A strict-correlation bound on the ground state of two electrons hopping on 5 sites of a square lattice

A finite lattice model has two spin-polarized electrons, at most one per site. The sites are A (1,0), B (0,1), C (1,1), D (1,2), E (1,3):

    A
  B C
    D
    E

The Coulomb pair energy 60/r is rounded to w = 60, 42, 30, 27, 20 at squared distances r² = 1, 2, 4, 5, 9. A uniform field, adding 3 per unit of the first coordinate, gives the rounded site energies v = A 3, B 0, C 3, D 3, E 3. With n_i counting the particles on site i, the Hamiltonian is Ĥ = T + Σ v_i n_i + W, where W is the total repulsion and T hops with amplitude −t = −10 along the bonds AC, BC, CD, DE. E₀ is its lowest eigenvalue.

Bounds are rounded outwards (lower ones down, upper ones up). Gaps come from the printed numbers.

The pair energies are
   B  C  D  E
A 42 60 30 20
B    60 42 27
C       60 30
D          60

Upper bounds. Without hopping, the best configuration (list of occupied sites) is AE, with repulsion 20 and site energy 6, so E₀ ≤ 26. A trial vector from diagonalizing 10 states gives E₀ ≤ 11.54, with ⟨n⟩ = A 0.50, B 0.18, C 0.32, D 0.21, E 0.80 (rounding makes them total 2.01). Gaps are relative to the 14.46 that hopping gains.

Lower bounds. For any potential u, Ĥ = (T + Σ (v_i + u_i) n_i) + (W − Σ u_i n_i). The first part describes free fermions, and is at least the sum of its lowest filled levels, which are rounded down here. The second is classical, and is at least its minimum over the 10 configurations.
1. Take u = 0. The filled levels sum to −15.92 − 5.12 = −21.04. The classical minimum is 20, at AE. So E₀ ≥ −1.04 (gap 87%).
2. Take u = −v, which leaves bare hopping. The filled levels sum to −18.48 − 7.66 = −26.14. The classical minimum is 20 + 6 = 26, at AE. So E₀ ≥ −0.14 (gap 81%).
3. Take the mean field of the trial occupations, Σ_{j≠i} w_ij ⟨n_j⟩, rounded and shifted: u = (12, 34, 40, 53, 0). The filled levels sum to 1.06 + 11.11 = 12.17. The classical minimum is 42 − 87 = −45, at BD. So E₀ ≥ −32.83 (gap 307%).
4. Maximize over u, which is Kohn–Sham theory with the strictly correlated functional, and round: u = (0, 7, 10, 11, 1). The filled levels sum to −8.69 − 1.12 = −9.81. The classical minimum is 30 − 11 = 19, at AD (tied with AE, BE and CE). So E₀ ≥ 9.19 (gap 16%).

Before u is rounded, mixtures of the free ground states and of the classical minima share one density, A 0.43, B 0.19, C 0.38, D 0.31, E 0.69 (uncertified). The determinant of the filled levels is itself a trial state, with energy at most 13.2. The gap of 2.35 has two sources: the trial vector lies 0.99 above step 4's sum of levels and 1.36 above its classical minimum. Eight of the vector's likeliest configurations are
configuration | repulsion W | Σu | W − Σu above its minimum | probability
AE | 20 | 1 | 0 | 0.368
CE | 30 | 11 | 0 | 0.274
BE | 27 | 8 | 0 | 0.146
AD | 30 | 11 | 0 | 0.126
CD | 60 | 21 | 20 | 0.038
BD | 42 | 18 | 5 | 0.033
DE | 60 | 12 | 29 | 0.0092
AC | 60 | 10 | 31 | 0.0045

Changing the hopping, with u optimized anew and each gap relative to that hopping's gain:
t | E₀ ≥, with u = 0 | E₀ ≥, best u | E₀ ≤ | gap
1 | 21.2 | 25.79756 | 25.80006 | 1.3%
3 | 16.8 | 24.062 | 24.230 | 9.5%
10 | −1.1 | 9.19 | 11.54 | 16%
30 | −53.2 | −41.51 | −37.00 | 7.2%
100 | −236.1 | −223.47 | −218.16 | 2.2%